Gap of a frustration-free condensate with 3 modes

N bosons with annihilators a, b, c have the Hamiltonian H/N, where H = B₁†B₁ + 2B₂†B₂ + B₃†B₃ + 2B₄†B₄ and
B₁ = a² − 2ab
B₂ = a² − 4c²
B₃ = ac − 2bc
B₄ = b² − bc
Bound the least nonzero level Δ as N → ∞.

All bounds are rounded outwards (lower ones down, upper ones up). The percentage width comes from the printed bounds.

H is a sum of positive terms hᵢⱼ, one for each pair of particles. On monomials in the creation operators it acts by differentiation, and is an integer matrix. Two particles: H = [[6,−2,−16], [−4,4,0], [−16,0,64]] on a²,ab,c²; H = [[1,0,−2], [0,4,−2], [−2,−4,6]] on ac,b²,bc. So a pair term has norm at most 68.129.

Upper bounds. A condensate φ on which every B vanishes has zero energy. Move one boson to an eigenvector of the weighted sum of ∇B∇Bᵀ/|φ|². That state is an eigenstate of H/N up to an error of order 1/√N, so each nonzero eigenvalue x is at least Δ. For example, by amplitudes a:b:c,
2:1:1 has [[37,−10,−64], [−10,22,−2], [−64,−2,130]]/6, x(2x² − 63x + 238) = 0, so Δ ≤ (63 − √2065)/4 ≤ 4.38944.

Lower bounds. H² sums products of pair terms that coincide (≥ 0), share one particle (T) or are disjoint (R ≥ 0). If T + tR ≥ κH for n particles and some fixed t, averaging over the n-subsets of N particles gives T + tR(n − 3)/(N − 3) ≥ κH(N − 2)/(n − 2). For large N the left side is at most H², so Δ ≥ κ/(n − 2). For n = 3, κ is the least generalized eigenvalue away from the zero mode. On the class of connected states on which H acts:
a³,a²b,a²c,ab²,abc,ac²,b³,b²c,bc²,c³: H = [[18,−4,0,0,0,−16,0,0,0,0], [−12,14,0,−4,0,0,0,0,−16,0], [0,0,8,0,−4,0,0,0,0,−48], [0,−4,0,12,−2,0,0,0,0,0], [0,0,−8,−4,11,0,0,−4,0,0], [−48,0,0,0,0,66,0,0,−4,0], [0,0,0,0,0,0,12,−4,0,0], [0,0,0,0,−2,0,−12,16,−4,0], [0,−16,0,0,0,−4,0,−4,76,0], [0,0,−16,0,0,0,0,0,0,192]], T = [[240,−88,0,16,0,−224,0,0,128,0], [−264,168,0,−64,8,192,0,64,−320,0], [0,0,554,8,−42,0,0,16,0,−6240], [48,−64,8,96,−26,0,0,8,0,0], [0,16,−84,−52,92,0,24,−80,16,192], [−672,192,0,0,0,778,0,8,−540,0], [0,0,0,0,4,0,120,−72,16,0], [0,64,16,8,−40,8,−216,208,−328,0], [384,−320,0,0,8,−540,48,−328,1616,0], [0,0,−2080,0,32,0,0,0,0,24576]], κ = −6.281
That proves nothing.

Lower bounds on Δ as n grows. Knabe's version uses only the n-particle gap ε and the pair term's norm, and the other columns are κ/(n − 2):
n | largest matrix | gap ε of H ≥ | Knabe (ε − 68.129)/(n − 2) | t = 0 | t = 1 | t = 100 | seconds
3 | 10 | 0.7509 | none | fails (≈ −6.3) | fails (≈ −6.3) | fails (≈ −6.3) | 0.01
4 | 15 | 1.629 | none | fails (≈ −3.1) | fails (≈ −2.3) | 1.01 | 0.02
5 | 21 | 2.792 | none | fails (≈ −2.0) | fails (≈ −1.0) | 4.373 | 0.02
7 | 36 | 6.024 | none | fails (≈ −0.99) | 0.104 | 4.3846 | 0.02
10 | 66 | 13.16 | none | fails (≈ −0.40) | 0.990 | 4.3870 | 0.03
15 | 136 | 31.13 | none | fails (≈ −0.015) | 2.00 | 4.3880 | 0.07
25 | 351 | 89.81 | 0.942 | 0.254 | 3.68 | 4.38866 | 0.8

So 4.38866 ≤ Δ ≤ 4.38944, a width of 0.018% of the upper bound. A worst state (uncertified) at n = 25, t = 100 has mean composition 65:19:16%, against 67:17:17% (100% in all before rounding) for the best condensate above.